Heisenberg square-lattice fragment of five spins with a staggered mode

With Pauli matrices X, Y, Z, and no cut-off on the quanta, whose energy is the unit,
H = h + a†a + gV(a + a†), g = 0.4,
h = X₁ + X₂ + X₃ + X₄ + X₅ + 0.5(X₁X₂ + Y₁Y₂ + Z₁Z₂ + X₂X₃ + Y₂Y₃ + Z₂Z₃ + X₂X₅ + Y₂Y₅ + Z₂Z₅ + X₃X₄ + Y₃Y₄ + Z₃Z₄ + X₄X₅ + Y₄Y₅ + Z₄Z₅),
V = Z₁ − Z₂ + Z₃ − Z₄ + Z₅.
Enclose the lowest energy E.

Bounds are rounded outwards (lower ones down, upper ones up). Gaps come from the printed numbers.

h has the lowest level −5.403. With |A|² = A†A, dropping |a + gV|² leaves h − 0.16V² ≥ −8.182, where
V² = 5 − 2(Z₁Z₂ − Z₁Z₃ + Z₁Z₄ − Z₁Z₅ + Z₂Z₃ − Z₂Z₄ + Z₂Z₅ + Z₃Z₄ − Z₃Z₅ + Z₄Z₅).
The bound ignores the commutators
C = [h, V] = −2i(Y₁ − Y₂ + Y₃ − Y₄ + Y₅) + 2i(X₁Y₂ − Y₁X₂ − X₂Y₃ + Y₂X₃ − X₂Y₅ + Y₂X₅ + X₃Y₄ − Y₃X₄ − X₄Y₅ + Y₄X₅),
D = [V, C] = −4(X₁ + X₂ + X₃ + X₄ + X₅) − 8(X₁X₂ + Y₁Y₂ + X₂X₃ + Y₂Y₃ + X₂X₅ + Y₂Y₅ + X₃X₄ + Y₃Y₄ + X₄X₅ + Y₄Y₅),
C†C = 60 + 8X₁ + 24X₂ + 16(X₃ + X₄ + X₅) − 8(Y₁Y₂ + Z₁Z₂ − X₁X₃ + Y₁Y₄ − X₁X₅ + Y₂Y₃ + Z₂Z₃ + Y₂Y₅ + Z₂Z₅ + Y₃Y₄ + Z₃Z₄ + Y₄Y₅ + Z₄Z₅) + 16(Y₁Y₃ + Y₁Y₅ + X₂X₄ + X₃X₅) + 24(Y₂Y₄ + Y₃Y₅) − 8(X₁Y₂Y₃ + Y₁Y₂X₃ − X₁Y₂Y₄ + Y₁X₂Y₄ + X₁Y₂Y₅ + Y₁Y₂X₅ + Y₁X₃Y₄ − Y₁Y₃X₄ − Y₁X₄Y₅ + Y₁Y₄X₅ + X₂Y₃Y₄ + Y₂Y₃X₄ + Y₂X₃Y₅ + Y₂Y₃X₅ + X₂Y₄Y₅ + Y₂X₄Y₅ + X₃Y₄Y₅ + Y₃Y₄X₅) + 16(Y₁X₂Y₃ + Y₁X₂Y₅ + Y₂X₃Y₄ + X₂Y₃Y₅ + Y₂Y₄X₅ + Y₃X₄Y₅) + 8(X₁Y₂X₃Y₄ − X₁Y₂Y₃X₄ − Y₁X₂X₃Y₄ + Y₁X₂Y₃X₄ − X₁Y₂X₄Y₅ + X₁Y₂Y₄X₅ + Y₁X₂X₄Y₅ − Y₁X₂Y₄X₅ − X₂X₃Y₄Y₅ − X₂Y₃Y₄X₅ − Y₂X₃X₄Y₅ − Y₂Y₃X₄X₅) + 16(X₂Y₃X₄Y₅ + Y₂X₃Y₄X₅).

Eigenstates have ⟨[H, Va]⟩ = ⟨(C − V)a − gV²⟩ = 0. Adding cg times this and its adjoint turns the square into |a + g(1 − c)V − gcC|², and leaves h − g²[(1 + c²)V² − c(1 − c)D + c²C†C]. Its lowest level, a lower bound on E for any c, is at least −8.039 at c = 0.03, −7.966 at 0.05, −7.860 at 0.1, −7.932 at 0.15 and −8.279 at 0.2 (near the best of eleven values tried, 20 ms in all). For c = 0.1 the operator is
h − 0.1616V² + 0.0144D − 0.0016C†C.

The adiabatic bound works with the coordinate q = (a + a†)/2 instead. The zero-point energy of an oscillator of frequency κ gives a†a ≥ (1 − κ²)q² − (1 − κ)/2, and what is left can be minimized at each q. The lowest level of h + 0.8qV is concave in q, so it lies above its chords, and its slope is at most 4 in size. At q = 0, ±0.4, …, ±2.4 it is at least −5.404, −6.22, −7.452, −8.808, −10.228, −11.689, −13.178. With κ = 0.05 the worst piece is −4.384 − 3.6525q + 0.9975q² − 0.475, at q ≈ 1.831, so E ≥ −8.203. A finer and wider grid gives −8.199 at κ = 0.05, and a coherent state at q = 1.8 gives E ≤ −7.714.

Ritz gives −6.193 with 1 quantum, −6.719 with 2, −7.346 with 4, −7.711 with 8 and −7.7398396 with 16. From below, E ≥ x if every 32×32 pivot Fₙ = h + n − x − (n + 1)g²VFₙ₊₁⁻¹V is positive, where a completed square shows Fₙ ≥ n/2 for large n. With that and Ritz at 33 quanta, E is in [−7.7398419, −7.7398418] (0.1 s). Relative to the shift from h's level (≈ 2.34) the gaps are 19% (square), 5.1% (commutator) and 20% (adiabatic).

uncertified means | h | V² | D | C†C
lowest level at c = 0 | −4.95 | 20.18 | 34.16 | 57.15
at c = 0.1 | −4.69 | 21.51 | 27.38 | 55.61
Ritz state, with ⟨a†a⟩ ≈ 3.3 | −4.39 | 21.91 | 19.88 | 83.50

As g varies, with the lower bounds on the left:
g | square | commutator (c) | adiabatic (κ) | E | coherent state
0.1 | −5.543 | −5.500 (0.15) | −5.559 (0.75) | [−5.470, −5.469] | −5.403
0.2 | −5.993 | −5.835 (0.15) | −5.984 (0.35) | [−5.726, −5.725] | −5.590
0.3 | −6.840 | −6.553 (0.15) | −6.808 (0.15) | [−6.403, −6.402] | −6.345
0.4 | −8.182 | −7.860 (0.1) | −8.199 (0.05) | [−7.740, −7.739] | −7.714
0.6 | −12.553 | −12.315 (0.05) | −12.730 (0.05) | [−12.244, −12.243] | −12.231
0.8 | −19.181 | −19.024 (0.03) | −19.474 (0) | [−18.978, −18.977] | −18.970